Barta bounds for the 5gφ level of LiHe⁴⁺ at R = 8

An electron in ℝ³ has H = −½Δ − 3/r_A − 2/r_B in atomic units, with A and B fixed 8 apart. With ξ = (r_A+r_B)/8 and η = (r_B−r_A)/8, 5gφ is ρ³e^(3iφ)f(ξ)g(η), in cylindrical ρ and φ, where f has no node and g has one node. We enclose its energy E without any integral.

Bounds are rounded outwards (lower ones down, upper ones up). Gaps come from the printed bounds.

For E = −(1/32)p², 2r_Ar_B(H−E) acts on fg as the sum of
X = −(ξ²−1)∂² − 8ξ∂ + p²(ξ²−1) − 40ξ and Y = −(1−η²)∂² + 8η∂ + p²(1−η²) − 8η.
X's lowest eigenvalue α and Y's second β grow with p and cancel at 5gφ, so α + β ≥ 0 at some p proves E ≥ −(1/32)p². Barta's inequality, applied between the nodes, keeps them within the ranges of Xf/f and Yg/g for trial functions with the right numbers of nodes. These ratios have poles unless Xf and Yg vanish at the nodes.

From below, take p = 3.7, t = (ξ−1)/(ξ+1) in [0,1), and f = (ξ+1)^(1.41) e^(−3.7ξ)h(t). Then Xf/f has the term (7.4×5.41 − 40)ξ ≥ 0.034, and the rest is −16.074 − 6.2181t − [t(1−t)²h″ + (4 − 13.98t − 4.82t²)h′]/h. Put h = exp(∫v dt) with v = 0.37. That makes the rest
−17.554 − 1.1824t + 2.0572t² − 0.1369t³,
whose turning and end values are −17.5540 at t = 0, −17.7273 at 0.30 and −16.8161 at 1. Adding the ξ term's 0.034, α ≥ −17.694.
Put g = (η−0.27)exp(∫v dη) with v = ℓ + (η−0.27)(1.18 − 0.23η), where ℓ ≈ 1.1649 has the least degree that makes Yg vanish at 0.27. Then Yg/g = 13.69 − 8η − 13.69η² − (1−η²)(1.9584 + 1.6424η + 1.1535η² − 0.5714η³ + 0.0529η⁴) + 8η(0.8463 + 1.2421η − 0.23η²) − (−6.2691 − 2.7898η − 2.36η² + 0.46η³), the last bracket coming from differentiating the factor (η−0.27). That is
18.0007 − 0.0820η − 0.5883η² − 0.0862η³ + 1.1006η⁴ − 0.5714η⁵ + 0.0529η⁶,
whose turning and end values are 19.3054 at η = −1, 17.9791 at −0.39, 18.0036 at −0.07, 17.7919 at 0.80 and 17.8263 at 1. So β ≥ 17.791, α + β ≥ 0.097, and E ≥ −(1/32)(3.7)² ≥ −0.4279. Here and below, coefficients are shown rounded, but each step and value uses the exact ones.

From above, take p = 3.65, and f = (ξ+1)^(1.47) e^(−3.65ξ)h(t). Then Xf/f has the term (7.3×5.47 − 40)ξ ≤ −0.069, and the rest is −16.611 − 6.5709t − [t(1−t)²h″ + (4 − 13.66t − 4.94t²)h′]/h. Put h = exp(∫v dt) with v = 0.36. That makes the rest
−18.051 − 1.7829t + 2.0376t² − 0.1296t³,
whose turning and end values are −18.0510 at t = 0, −18.4526 at 0.46 and −17.9259 at 1. Adding the ξ term's −0.069, α ≤ −17.994.
Put g = (η−0.27)exp(∫v dη) with v = ℓ + (η−0.27)(1.11 − 0.16η), where ℓ ≈ 1.1649 has the least degree that makes Yg vanish at 0.27. Then Yg/g = 13.3225 − 8η − 13.3225η² − (1−η²)(1.9018 + 1.6756η + 1.0530η² − 0.3690η³ + 0.0256η⁴) + 8η(0.8652 + 1.1532η − 0.16η²) − (−6.4091 − 2.6498η − 2.22η² + 0.32η³)
= 17.8297 − 0.1039η − 1.0281η² + 0.4446η³ + 1.0274η⁴ − 0.3690η⁵ + 0.0256η⁶,
whose turning and end values are 17.8830 at η = −1, 17.5567 at −0.72, 17.8323 at −0.05, 17.5918 at 0.67 and 17.8263 at 1. So β ≤ 17.884, α + β ≤ −0.11, and E ≤ −(1/32)(3.65)² ≤ −0.4163.

At p = 3.7, α's floor −17.694 becomes −22.26 without the coefficient 0.37. At p = 3.7, β's floor 17.791 becomes 15.58 with the node 0.27 at 0.22, 16.99 with the node 0.27 at 0.32, 7.31 without the coefficient 1.18 and 16.96 without the coefficient −0.23. Without (ξ+1)^(1.41), Xf/f would fall like −10.4ξ and give no bound.

Tuning p, the nodes and the polynomials in the two exponents, of the listed degrees in t and η, gives these bounds on E. It starts from a fit to the finite-difference results below. The slack is how far the floors lie under α and β at the true p.
degrees | lower | upper | gap/(−E) | slack under α, β | time
0, 1 | −0.616 | −0.373 | 57% | 5, 10 | 30 ms
0, 2 | −0.470 | −0.400 | 16% | 5, 0.4 | 40 ms
1, 3 | −0.4252 | −0.4195 | 1.3% | 0.02, 0.04 | 60 ms
1, 4 | −0.4250 | −0.4209 | 0.97% | 0.02, 0.02 | 60 ms
2, 5 | −0.424646 | −0.424564 | 0.019% | 0.003, 0.002 | 60 ms
3, 7 | −0.4245900 | −0.4245855 | 0.0011% | 3×10⁻⁵, 6×10⁻⁵ | 0.1 s
4, 9 | −0.42458913 | −0.42458892 | 4.9×10⁻⁵% | 5×10⁻⁶, 3×10⁻⁶ | 0.2 s

Finite differences, uncertified, give E ≈ −0.424589 and α = −β ≈ −17.88, with g vanishing at η ≈ 0.275.